One proton and three neutrons in the 0f7/2 shell with a Gaussian force: bounds on the lowest T = 1 level

One proton and three neutrons occupy one j = 7/2 orbit, a finite basis of 16 states, as in the simplest model of ⁴⁴Sc on a ⁴⁰Ca core. In MeV,
H = −2 n₀ − 1.83 n₁ − 1.58 n₂ − 1.34 n₃ − 1.17 n₄ − 1.09 n₅ − 1.13 n₆ − 1.62 n₇,
where n_J counts the pairs of angular momentum J = 0, …, 7 (isospin 1 for even J, 0 for odd). The pair energies come, scaled and rounded, from an attraction ∝ exp(−r²/μ²) that is the same in all partial waves, with μ = 1.5 in units of the oscillator length. Bound E, the lowest of the 34 levels with isospin T = 1 and any total spin I.

After allowing for any numerical error, bounds are rounded outwards (lower ones down, upper ones up), and the certificate's collected terms down. Gaps and percentages come from the printed numbers.

⟨H⟩ depends only on the mean n_J ≥ 0, so minimizing it under any conditions that every state obeys bounds E from below. There are 4·3/2 = 6 pairs, so E ≥ 6·(−2) = −12. Written as a sum over pairs, T² fixes Y = n₀ + n₂ + n₄ + n₆ at T(T + 1)/2 + 3·4·2/8 = 4. These sum rules give −11.66, at n₀ = 4 and n₁ = 2.

The square of the rank-k multipole operator (k = 1, …, 7) can't be negative. Recoupled into pairs, it is G_k = 4 + 2 Σ R_k(J) n_J ≥ 0, with R_k(J) = −8(−1)^J{7/2 7/2 J; 7/2 7/2 k} (a 6j symbol). The isovector one (k ≥ 1) is G′_k = 12 + 2 (Σ_(J even) − 3 Σ_(J odd)) R_k(J) n_J ≥ 0. The SO(5) quasi-spin Casimir gives n₀ = [(4 − v)(18 − v)/4 + t(t + 1) − 2]/8 at seniority v and reduced isospin t. State counting allows (v, t) = (2, 1), (2, 0) and (4, 1), with n₀ = 1, 3/4 and 0, so n₀ ≤ 1.

Of these 15 inequalities the minimum violates six. Each step imposes the violated one that raises the bound most. Only the closest runners-up are named, and bounds come from the unrounded minima.
1. Imposing n₀ ≤ 1 gives E ≥ −10.40, at n₀ = 1, n₁ = 2 and n₂ = 3. In its place, G₃ (which was −6.5) would give −10.55, G₁ (which was −7.7) would give −10.95 and G₅ (which was −4.2) would give −11.09.
2. G₁ = 4 − (126 n₀ + 118 n₁ + 102 n₂ + 78 n₃ + 46 n₄ + 6 n₅ − 42 n₆ − 98 n₇)/63 is −6.60 there. Imposing G₁ ≥ 0 gives E ≥ −10.00, at n₀ = 1, n₁ = 2/27, n₂ = 3 and n₇ = 52/27. In its place, G₃ (which was −0.76) would give −10.31 and G′₇ (which was −2.1) would give −10.31.
3. G′₁ = 12 − (126 n₀ − 354 n₁ + 102 n₂ − 234 n₃ + 46 n₄ − 18 n₅ − 42 n₆ + 294 n₇)/63 is −24/7 there. Imposing G′₁ ≥ 0 gives E ≥ −9.88, at n₀ = 1, n₁ ≈ 0.324, n₂ = 21/8, n₆ = 3/8 and n₇ ≈ 1.68. In its place, G₇ (which was −0.68) would give −9.89.
Now all 15 hold. For a certificate, subtract the conditions with rounded multipliers, collect terms, and give all 6 pairs the lowest coefficient:
H ≥ H − 0.345 (1 − n₀) − 0.163 G₁ − 0.0339 G′₁ − 0.454 (Y − 4)
≥ 0.412 − 1.716 n₀ − 1.716 n₁ − 1.716 n₂ − 1.265 n₃ − 1.481 n₄ − 1.085 n₅ − 1.716 n₆ − 1.716 n₇
≥ 0.412 − 6·1.716 ≥ −9.89. The unrounded certificate, which isn't printed, proves the stronger −9.88.
Leaving out one group at a time, the linear program falls to −10.31 without the odd-rank G_k, to −10.01 without seniority and to −9.89 without the G′_k, and can spare the even-rank G_k.

Trial states in this sector bound E from above. The best T = 1 vector in 42 determinants (8 ms), with n_J ≈ 0.23, 0.66, 2.17, 0.36, 0.55, 0.02, 1.05, 0.96, gives E ≤ −8.98. The best vector's excess of 0.91 MeV over −9.89 comes from the certificate's terms (multiplier times value in the unrounded state), led by 0.0339·8.93 for G′₁ (33%), 0.345·0.772 for (1 − n₀) (29%), 0.451·0.361 for n₃ (18%), 0.235·0.550 for n₄ (14%) and 0.163·0.127 for G₁ (2%). The other 4% is rounding and smaller terms.

For O of the form a†a†a† (T1) or a†a†a (T2), the three-body terms of O†O + OO† ≥ 0 cancel, which leaves 37 matrix conditions on the n_J, of size ≤ 8. Step 3 violates seven, above all T2 at rank 7/2 and isospin 1/2. That one implies −65 n₀ + 259 n₁ − 32 n₂ + 144 n₃ + 18 n₄ + 45 n₅ + 59 n₆ − 22 n₇ ≥ 0, where step 3 has −80, and this cut alone gives −9.80. With all 37, a minimum (uncertified) has n_J ≈ 1.00, 0.58, 2.18, 0.00, 0.10, 0.00, 0.72, 1.42.
conditions | E ≥ | gap | time
sum rules | −11.66 | 239% | <1 ms
linear program | −9.88 | 80% | <1 ms
+ T1 | −9.88 | 80% | 10 ms
+ T2 | −9.74 | 68% | 30 ms
Gaps to the upper bound are shares of the 1.12 MeV of binding below −7.86, the mean energy of all T = 1 states. So −9.74 ≤ E ≤ −8.98 MeV, with the lower bound from the T2 row, whose own certificate isn't printed.

For 4 nucleons, each isospin has its own value of Y, and so its own two lower bounds and upper bound:
T | levels | linear program | + T1, T2 | E ≤
0 | 30 | −10.59 | −10.41 | −10.32
1 | 34 | −9.88 | −9.74 | −8.98
2 | 8 | −8.54 | −8.53 | −8.51
This proves that T = 0 lies lowest, by at least 0.58 MeV.